The scattering length of the potential e^(−√r) in the s wave, bounded by its Born series

In the continuum in three dimensions, H = −∇² + g v(r) (ħ = 1, mass ½), with v(r) = e^(−√r). At zero energy and ℓ = 0 the radial function R approaches 1 − a/r. How tightly do N Born terms confine a at g = −0.123 and g = 1.5, and what changes with ℓ = 1?

Bounds are rounded outwards (lower ones down, upper ones up), as is the limit on the eigenvalues x, but coefficients in formulas go to the nearest. Percentages, except shares of μ, come from the printed numbers.

In the Born series a = m₀g − m₁g² + m₂g³ − …, each order inserts v and the zero-energy Green function 1/max(r, s) once more. Piecewise Taylor polynomials enclose these nested integrals in 0.3 s:

m₀ = ∫ r² v dr = 240
m₁ ≈ 1462.500, m₂ ≈ 10524.30, m₃ ≈ 77923.70, m₄ ≈ 580499.1, m₅ ≈ 4330606, m₆ ≈ 3.231786×10⁷

These are moments of a positive measure μ on the eigenvalues x of the Birman–Schwinger kernel K = √v (−∇²)⁻¹ √v, and a = ∫ g dμ/(1 + gx). Here Tr K = 12 and Tr K² ≈ 60.000, which exceeds each x², so 0 < x < 1/0.129. For g > −0.129, Jensen's inequality for dμ shows that 240.000g/(1 + 6.09375g) is below a for repulsion and above it for attraction. For x dμ it gives a ≤ 240.000g − 1462.50g²/(1 + 7.19610g). For (1 − 0.129x)dμ, whose mean is (m₁ − 0.129m₂)/(m₀ − 0.129m₁) ≈ 2.04267, it gives a ≥ 69.7051g/(1 + 2.04267g) + 170.295g/(1 + 1000g/129). With m₀m₂ − m₁² ≈ 386930, m₀m₃ − m₁m₂ ≈ 3309900 and m₁m₃ − m₂² ≈ 3202600, the two-point Gauss rule sharpens the first formula to (240.000g + 590.548g²)/(1 + 8.55437g + 8.27694g²). Decimals are shown rounded, while these formulas, the Born sums and the bounds use unrounded ones. The tables use such rules for N moments, fixing nodes at the ends of the range as needed (Radau, Lobatto), and gaps are relative to a as found by direct integration.

At g = −0.123 the sector has no bound state, since 0.123 < 0.129:
N | Born sum | lower | upper | gap
1 | −29.52 | −635 | −29 | 210%
2 | −51.65 | −506 | −117 | 135%
3 | −71.23 | −462 | −222 | 83%
4 | −89.07 | −433 | −281.8 | 52%
5 | −105.4 | −353 | −287.77 | 23%
6 | −120.4 | −296.8 | −288.262 | 3.0%
7 | −134.2 | −288.62 | −288.27982 | 0.12%
Direct integration (uncertified) gives −288.28052, so the four-term sum misses by 69% and the Gauss rule by 2.2%.

At g = 1.5 the series diverges, its radius being below m₀/m₁ ≈ 0.1641:
N | Born sum | lower | upper | gap
1 | 360.0 | 28.5 | 360 | 593%
2 | −2931 | 35.5 | 99.5 | 115%
3 | 32590 | 45.9 | 81.0 | 63%
4 | −361900 | 52.0 | 71.4 | 35%
5 | 4046000 | 52.6 | 57.9 | 9.5%
6 | −4.528×10⁷ | 55.54 | 57.6 | 3.7%
7 | 5.069×10⁸ | 55.59 | 55.99 | 0.72%
Direct integration (uncertified) gives 55.89, so the upper bound has 80% of the slack at N = 4.

With ℓ = 1, R approaches r − a/r²:
m₀ = ∫ r⁴ v dr/3 = 241920
m₁ ≈ 89302.50, m₂ ≈ 81685.09, m₃ ≈ 96329.19
Now Tr K = 4 and Tr K² ≈ 2.7773, so 0 < x < 1/0.6. For g > −0.6, 216073g/(1 + 0.213931g) + 25846.6g/(1 + 5g/3) ≤ a ≤ 241920g − 89302.5g²/(1 + 0.914701g). At g = −0.123 that is −31294.2 ≤ a ≤ −31278.4, around the integrated −31285.49, a gap of 0.051% instead of 83%. The Gauss rule (241920g + 239296g²)/(1 + 1.35829g + 0.163748g²) gives a ≤ −31285.16. Numerically, the largest x is 1/0.7151 instead of 1/0.1340, and its share of μ 13% instead of 78%.